Gap of a frustration-free condensate with 4 modes

N bosons with annihilators a, b, c, d have the Hamiltonian H/N, where H = 2B₁†B₁ + B₂†B₂ + B₃†B₃ + 2B₄†B₄ + B₅†B₅ + B₆†B₆ and
B₁ = a² − ab
B₂ = ab − b²
B₃ = ac − ad
B₄ = ac − bd
B₅ = c² − cd
B₆ = c² − d²
Bound the least nonzero level Δ as N → ∞.

All bounds are rounded outwards (lower ones down, upper ones up). The percentage width comes from the printed bounds.

H is a sum of positive terms hᵢⱼ, one for each pair of particles. On monomials in the creation operators it acts by differentiation, and is an integer matrix. It conserves n(c) + n(d). Two particles: H = [[4,−2,0], [−4,3,−2], [0,−1,2]] on a²,ab,b²; H = [[3,−1,−2], [−1,1,0], [−2,0,2]] on ac,ad,bd; H = [[4,−1,−2], [−2,1,0], [−2,0,2]] on c²,cd,d²; and H = 0 on any other pair. So a pair term has norm at most 6.562.

Upper bounds. A condensate φ on which every B vanishes has zero energy. Move one boson to an eigenvector of the weighted sum of ∇B∇Bᵀ/|φ|². That state is an eigenstate of H/N up to an error of order 1/√N, so each nonzero eigenvalue x is at least Δ. A search for condensates with low x gave these examples. By amplitudes a:b:c:d,
1:1:0:0 has [[3,−3,0,0], [−3,3,0,0], [0,0,3,−3], [0,0,−3,3]]/2, x²(x − 3)² = 0, so Δ ≤ 3.
0:0:1:1 has [[2,−2,0,0], [−2,2,0,0], [0,0,5,−5], [0,0,−5,5]]/2, x²(x − 2)(x − 5) = 0, so Δ ≤ 2.
1:1:2:2 has [[11,−11,4,−4], [−11,11,−4,4], [4,−4,23,−23], [−4,4,−23,23]]/10, x²(25x² − 170x + 237) = 0, so Δ ≤ (17 − 2√13)/5 ≤ 1.958.
1:1:1:1 has [[5,−5,2,−2], [−5,5,−2,2], [2,−2,8,−8], [−2,2,−8,8]]/4, x²(x − 2)(2x − 9) = 0, so Δ ≤ 2.

Lower bounds. H² sums products of pair terms that coincide (≥ 0), share one particle (T) or are disjoint (R ≥ 0). If T + tR ≥ κH for n particles and some fixed t, averaging over the n-subsets of N particles gives T + tR(n − 3)/(N − 3) ≥ κH(N − 2)/(n − 2). For large N the left side is at most H², so Δ ≥ κ/(n − 2). For n = 3, κ is the least generalized eigenvalue away from the zero mode. On the classes of connected states on which H acts:
a³,a²b,ab²,b³: H = [[12,−4,0,0], [−12,10,−6,0], [0,−6,8,−6], [0,0,−2,6]], T = [[120,−60,20,0], [−180,122,−70,24], [60,−70,68,−54], [0,8,−18,30]], 3κ³ − 66κ² + 399κ − 640 = 0, κ = 2.566
a²c,a²d,abc,abd,b²c,b²d: H = [[10,−2,−2,−2,0,0], [−2,6,0,−2,0,0], [−4,0,6,−1,−2,−4], [−4,−4,−1,6,0,−2], [0,0,−1,0,2,0], [0,0,−2,−1,0,6]], T = [[68,−16,−16,−16,0,12], [−16,20,6,−8,0,0], [−32,12,22,4,−6,−26], [−32,−16,4,26,2,−14], [0,0,−3,1,0,4], [12,0,−13,−7,4,24]], 59κ⁵ − 884κ⁴ + 4046κ³ − 5092κ² − 3762κ + 3436 = 0, κ = −0.8489
ac²,acd,ad²,bc²,bcd,bd²: H = [[10,−2,−2,0,−2,0], [−4,5,−2,0,0,−4], [−2,−1,4,0,0,0], [0,0,0,4,−1,−2], [−4,0,0,−2,3,0], [0,−2,0,−2,0,6]], T = [[70,−19,−12,4,−16,8], [−38,24,−6,8,6,−24], [−12,−3,10,0,4,0], [4,4,0,0,−2,−8], [−32,6,8,−4,8,0], [8,−12,0,−8,0,24]], 17κ⁵ − 216κ⁴ + 662κ³ + 322κ² − 2409κ + 180 = 0, κ = −1.687
c³,c²d,cd²,d³: H = [[12,−2,−2,0], [−6,6,−2,−6], [−6,−2,4,0], [0,−2,0,6]], T = [[102,−22,−16,12], [−66,36,−2,−36], [−48,−2,18,0], [12,−12,0,24]], 3κ³ − 48κ² + 225κ − 320 = 0, κ = 2.818
That proves nothing.
For n = 4, t = 1, κ is the least generalized eigenvalue away from the zero mode. On the classes of connected states on which H acts:
a⁴,a³b,a²b²,ab³,b⁴: H = [[24,−6,0,0,0], [−24,21,−10,0,0], [0,−15,18,−12,0], [0,0,−8,15,−12], [0,0,0,−3,12]], T + R = [[576,−228,56,0,0], [−912,606,−324,108,0], [336,−486,464,−324,120], [0,108,−216,282,−264], [0,0,20,−66,144]], 10κ⁴ − 711κ³ + 16872κ² − 154668κ + 444496 = 0, κ = 5.325
the 8 states connected to a³c: κ = 1.224
the 9 states connected to a²c²: κ = 0.6056
the 8 states connected to ac³: κ = 0.5038
c⁴,c³d,c²d²,cd³,d⁴: H = [[24,−3,−2,0,0], [−12,15,−4,−6,0], [−12,−6,10,−3,−12], [0,−6,−2,9,0], [0,0,−2,0,12]], T + R = [[504,−90,−44,24,24], [−360,246,−48,−96,48], [−264,−72,136,−18,−192], [96,−96,−12,90,0], [24,12,−32,0,120]], 19κ⁴ − 1010κ³ + 18792κ² − 145512κ + 399056 = 0, κ = 7.104
So Δ ≥ 0.251.

Lower bounds on Δ as n grows. Knabe's version uses only the n-particle gap ε and the pair term's norm, and the other columns are κ/(n − 2):
n | largest matrix | gap ε of H ≥ | Knabe (ε − 6.562)/(n − 2) | t = 0 | t = 1 | t = 100 | seconds
3 | 6 | 1.887 | none | fails (≈ −1.7) | fails (≈ −1.7) | fails (≈ −1.7) | 0.02
4 | 9 | 4.173 | none | fails (≈ −0.26) | 0.251 | 0.374 | 0.04
5 | 12 | 6.221 | none | 0.611 | 0.834 | 0.901 | 0.06
7 | 20 | 10.13 | 0.7136 | 1.16 | 1.27 | 1.33 | 0.09
10 | 36 | 16.03 | 1.1835 | 1.40 | 1.52 | 1.57 | 0.1
15 | 72 | 25.82 | 1.48 | 1.55 | 1.69 | 1.72 | 0.3
25 | 182 | 45.39 | 1.68 | 1.66 | 1.80 | 1.82 | 2

So 1.82 ≤ Δ ≤ 1.958, a width of 7.0% of the upper bound. A worst state (uncertified) at n = 25, t = 100 has mean composition 12:12:38:38%, against 10:10:40:40% for the best condensate above.